The one-dimensional soft-Coulomb model of H₃⁺

Two electrons on a continuous line repel by w(r) = 1/√(r² + 1), in atomic units. Fixed nuclei of charges 1, 1 and 1 at x = −2.5, 0.5 and 2.5 attract each with v(x) = −1/√((x + 2.5)² + 1) − 1/√((x − 0.5)² + 1) − 1/√((x − 2.5)² + 1). E is the lowest singlet, and E′ the second singlet. Nuclear repulsion is not included.

Bounds, including those on v and orbital energies, are rounded outwards (lower ones down, upper ones up). Gaps come from the printed numbers.

Cutting the line at ±11 with Neumann conditions can only lower E, and v ≥ −0.286 outside. With one or two electrons out there, their repulsion dropped and the rest bounded as below, the energy is at least −1.542 − 0.286 = −1.828 or −2 × 0.286 = −0.572. So a lower bound for |x| < 11 holds on the whole line, up to −1.828.

At the nuclei, v(−2.5) = −1 − 1/√10 − 1/√26 = −1.512, v(0.5) = −1/√10 − 1 − 1/√5 = −1.763 and v(2.5) = −1/√26 − 1/√5 − 1 = −1.643. Inside the cuts, orbitals 1 to 4 have energies of at least −1.542, −1.251, −0.995, −0.667. Dropping w gives E ≥ −2 × 1.542 = −3.084.

A preliminary trial state gives E ≤ −2.54. Bazley's inequality w ≥ P[P(w + c)⁻¹P]⁻¹P − c holds for any projection P and shift c > 0. If P keeps the orbital products with energy under the cutoff −2.54 + c, all others stay at or above −2.54, and a finite matrix gives the bound. For the orbitals (1,1) alone, ⟨w⟩ ≈ 0.648 would become 1/1.292 − 0.2 ≈ 0.574 at c = 0.2. The cutoff −2.34 keeps (1,1), (1,2), (1,3) and (2,2), where 1/(w + 0.2) ≈ [[1.292, −0.129, 0.230, −0.227], [−0.129, 1.487, −0.295, 0.196], [0.230, −0.295, 1.644, −0.341], [−0.227, 0.196, −0.341, 1.663]]. From unrounded entries and orbital energies, H becomes [[−2.474, 0.041, −0.088, 0.088], [0.041, −2.287, 0.109, −0.055], [−0.088, 0.109, −2.073, 0.111], [0.088, −0.055, 0.111, −2.059]], which gives −2.546. The best trial state's main configurations in the first eight orbitals have these uncertified weights.
orbitals | energy | in that matrix's lowest state | in the best trial state
(1,1) | −2 × 1.542 = −3.084 | 0.7460 | 0.7207
(1,2) | −1.542 − 1.251 = −2.793 | 0.1004 | 0.1090
(1,3) | −1.542 − 0.995 = −2.537 | 0.0867 | 0.0930
(2,2) | −2 × 1.251 = −2.502 | 0.0669 | 0.0726
(2,3) | −1.251 − 0.995 = −2.246 | left out | 0.0026
(3,3) | −2 × 0.995 = −1.990 | left out | 0.0007
(2,4) | −1.251 − 0.667 = −1.918 | left out | 0.0004
all others | – | under 0.0005 | 0.0010

Rayleigh–Ritz with walls at ±11 gives upper bounds, and gaps are relative to w's effect, 0.541.
c | cutoff | Neumann states | lower | upper | gap | time
0.2 | −2.34 | 4 | −2.5456 | −2.5388 | 1.3% | 50 ms
0.7 | −1.84 | 10 | −2.5436 | −2.5422 | 0.26% | 60 ms
1.5 | −1.04 | 30 | −2.54316 | −2.54273 | 0.079% | 60 ms
3 | 0.46 | 93 | −2.543050 | −2.542969 | 0.015% | 80 ms
10 | 7.46 | 379 | −2.5430281 | −2.5430263 | 0.00033% | 0.27 s
So −2.5430281 ≤ E ≤ −2.5430263. Removing one electron leaves H₃²⁺ in [−1.54159, −1.54158], costing 1.0014363 to 1.0014481.

The same method encloses the other state.
state | bound without w (inside the cuts) | main orbitals and weight | lower | upper | minus E
second singlet | −2.793 | (1,2), 63% | −2.3147785 | −2.3147754 | [0.2282478, 0.2282527]

Moving the three nuclei gives:
spacings | nuclear repulsion | that plus E | E′ − E
2, 1 | w(1) + w(2) + w(3) = 1.4705 | [−1.58568, −1.58567] | [0.43424, 0.43426]
2.5, 1.5 | w(1.5) + w(2.5) + w(4) = 1.1686 | [−1.60578, −1.60577] | [0.31171, 0.31173]
3, 2 | w(2) + w(3) + w(5) = 0.959557497 | [−1.5834707, −1.5834688] | [0.2282478, 0.2282527]
3.5, 2.5 | w(2.5) + w(3.5) + w(6) = 0.8105 | [−1.54595, −1.54594] | [0.17369, 0.17371]
4.5, 3.5 | w(3.5) + w(4.5) + w(8) = 0.6157 | [−1.46975, −1.46974] | [0.10544, 0.10547]
So along this path the total has a local minimum between (2, 1) and (3, 2).